Matching powers in a factorization for a sextic single well

(a) A particle on the line has H = −d²/dx² + V with V = x⁶ + x⁴ − 6x³ − 5x²/2 − 3x (ħ²/2m = 1). E₀ is its lowest energy. Choose the factorization so as to cancel as much of V as possible. Does it give E₀ exactly?
(b) As in (a), with V = x⁶ + 6x⁴ − 6x³ + 25x²/4 − 18x.

Bounds are rounded outwards (lower ones down, upper ones up). Gaps and percentages come from the rounded numbers as printed.

(a) For real W(x), integrating ‖ψ′ + Wψ‖² by parts gives H = A†A + U, with A = d/dx + W and U = V + W′ − W². As A†A ≥ 0, E₀ ≥ inf U, and a number lies under U if the difference can be written with no negative term. Take W = ax³ + bx² + kx + s, and cancel the coefficients in U of
  x⁶: 1 − a² = 0, take a = 1
  x⁵: −2ab = −2b = 0, so b = 0
  x⁴: −2ak − b² + 1 = 1 − 2k = 0, so k = 1/2
  x³: −2as − 2bk − 6 = −2s − 6 = 0, so s = −3

With W = x³ + x/2 − 3,
  W′ = 3x² + 1/2 and W² = x⁶ + x⁴ − 6x³ + x²/4 − 3x + 9
  U = x²/4 − 17/2
  U + 17/2 = x²/4 ≥ 0
so E₀ ≥ −17/2 = −8.5, though not with equality, as U isn't constant.

It pays to cancel less. For W = x³ + 7x/15 − 29/10,
  W′ = 3x² + 7/15 and W² = x⁶ + 14x⁴/15 − 29x³/5 + 49x²/225 − 203x/75 + 841/100
  U = x⁴/15 − x³/5 + 127x²/450 − 22x/75 − 2383/300
  U + 81/10 = (1/15)(x² − 3x/2 + 1/4)² + (89/900)(x − 219/178)² + 1/356 ≥ 0
so E₀ ≥ −81/10 = −8.1.

Upper bound. The mean energy of any trial state is at least E₀. Take ψ = φ = e^(−3(x − 5/4)²), so that ψ′/φ = 15/2 − 6x. Averaging over the normalized φ², x is Gaussian with mean 5/4 and variance 1/12, so ⟨x⟩ = 5/4, ⟨x²⟩ = 79/48, ⟨x³⟩ = 145/64, ⟨x⁴⟩ = 2491/768 and ⟨x⁶⟩ = 271445/36864. Then
  kinetic = ⟨36x² − 90x + 225/4⟩ = 237/4 − 225/2 + 225/4 = 3
  potential = ⟨x⁶ + x⁴ − 6x³ − 5x²/2 − 3x⟩ = 271445/36864 + 2491/768 − 435/32 − 395/96 − 15/4 = −400027/36864
and E₀ ≤ 3 − 400027/36864 < −7.851.

So −8.100 ≤ E₀ ≤ −7.851, a gap of 4.1% of the zero-point energy (6.14). Numerically (uncertified) E₀ ≈ −8.0806. On the same scale the lower bounds −8.500 and −8.100 miss it by 6.8% and 0.32%, and the upper by 3.7%.

(b) Take W = ax³ + bx² + kx + s, and cancel the coefficients in U of
  x⁶: 1 − a² = 0, take a = 1
  x⁵: −2ab = −2b = 0, so b = 0
  x⁴: −2ak − b² + 6 = 6 − 2k = 0, so k = 3
  x³: −2as − 2bk − 6 = −2s − 6 = 0, so s = −3

With W = x³ + 3x − 3,
  W′ = 3x² + 3 and W² = x⁶ + 6x⁴ − 6x³ + 9x² − 18x + 9
  U = x²/4 − 6
  U + 6 = x²/4 ≥ 0
so E₀ ≥ −6, though not with equality, as U isn't constant.

It pays to cancel less. For W = 99x³/100 + 151x/50 − 297/100,
  W′ = 297x²/100 + 151/50 and W² = 9801x⁶/10000 + 14949x⁴/2500 − 29403x³/5000 + 22801x²/2500 − 44847x/2500 + 88209/10000
  U = 199x⁶/10000 + 51x⁴/2500 − 597x³/5000 + 249x²/2500 − 153x/2500 − 58009/10000
  U + 117/20 = (x − 1)²[(199/10000)x²(x + 1)² + (301/5000)(x + 5/602)² + 9051/860000] + (48/4375)(x − 15/8)² ≥ 0
so E₀ ≥ −117/20 = −5.85.

Upper bound. Take ψ = φ = e^(−8(x − 3/4)²/3), so that ψ′/φ = 4 − 16x/3. Averaging over the normalized φ², x is Gaussian with mean 3/4 and variance 3/32, so ⟨x⟩ = 3/4, ⟨x²⟩ = 21/32, ⟨x³⟩ = 81/128, ⟨x⁴⟩ = 675/1024 and ⟨x⁶⟩ = 28107/32768. Then
  kinetic = ⟨256x²/9 − 128x/3 + 16⟩ = 56/3 − 32 + 16 = 8/3
  potential = ⟨x⁶ + 6x⁴ − 6x³ + 25x²/4 − 18x⟩ = 28107/32768 + 2025/512 − 243/64 + 525/128 − 27/2 = −274677/32768
and E₀ ≤ 8/3 − 274677/32768 < −5.715.

A more flexible state does better. Take ψ = (1 − x/2)φ with φ = e^(−2(x − 1)²), so that ψ′/φ = 2x² − 6x + 7/2. Averaging over the normalized φ², x is Gaussian with mean 1 and variance 1/8, so ⟨x⟩ = 1, ⟨x²⟩ = 9/8, ⟨x³⟩ = 11/8, ⟨x⁴⟩ = 115/64, ⟨x⁵⟩ = 159/64, ⟨x⁶⟩ = 1847/512, ⟨x⁷⟩ = 2801/512 and ⟨x⁸⟩ = 35337/4096. Then
  norm = ⟨x²/4 − x + 1⟩ = 9/32 − 1 + 1 = 9/32
  kinetic = ⟨4x⁴ − 24x³ + 50x² − 42x + 49/4⟩ = 115/16 − 33 + 225/4 − 42 + 49/4 = 11/16
  potential = ⟨x⁸/4 − x⁷ + 5x⁶/2 − 15x⁵/2 + 217x⁴/16 − 67x³/4 + 97x²/4 − 18x⟩ = 35337/16384 − 2801/512 + 9235/1024 − 2385/128 + 24955/1024 − 737/32 + 873/32 − 18 = −37815/16384
and E₀ ≤ (11/16 − 37815/16384)/(9/32) = −26551/4608 < −5.761.

So −5.850 ≤ E₀ ≤ −5.761, a gap of 1.7% of the zero-point energy (5.22). Numerically (uncertified) E₀ ≈ −5.8272. On the same scale the lower bounds −6.000 and −5.850 miss it by 3.3% and 0.44%, and the upper bounds −5.715 and −5.761 by 2.1% and 1.3%.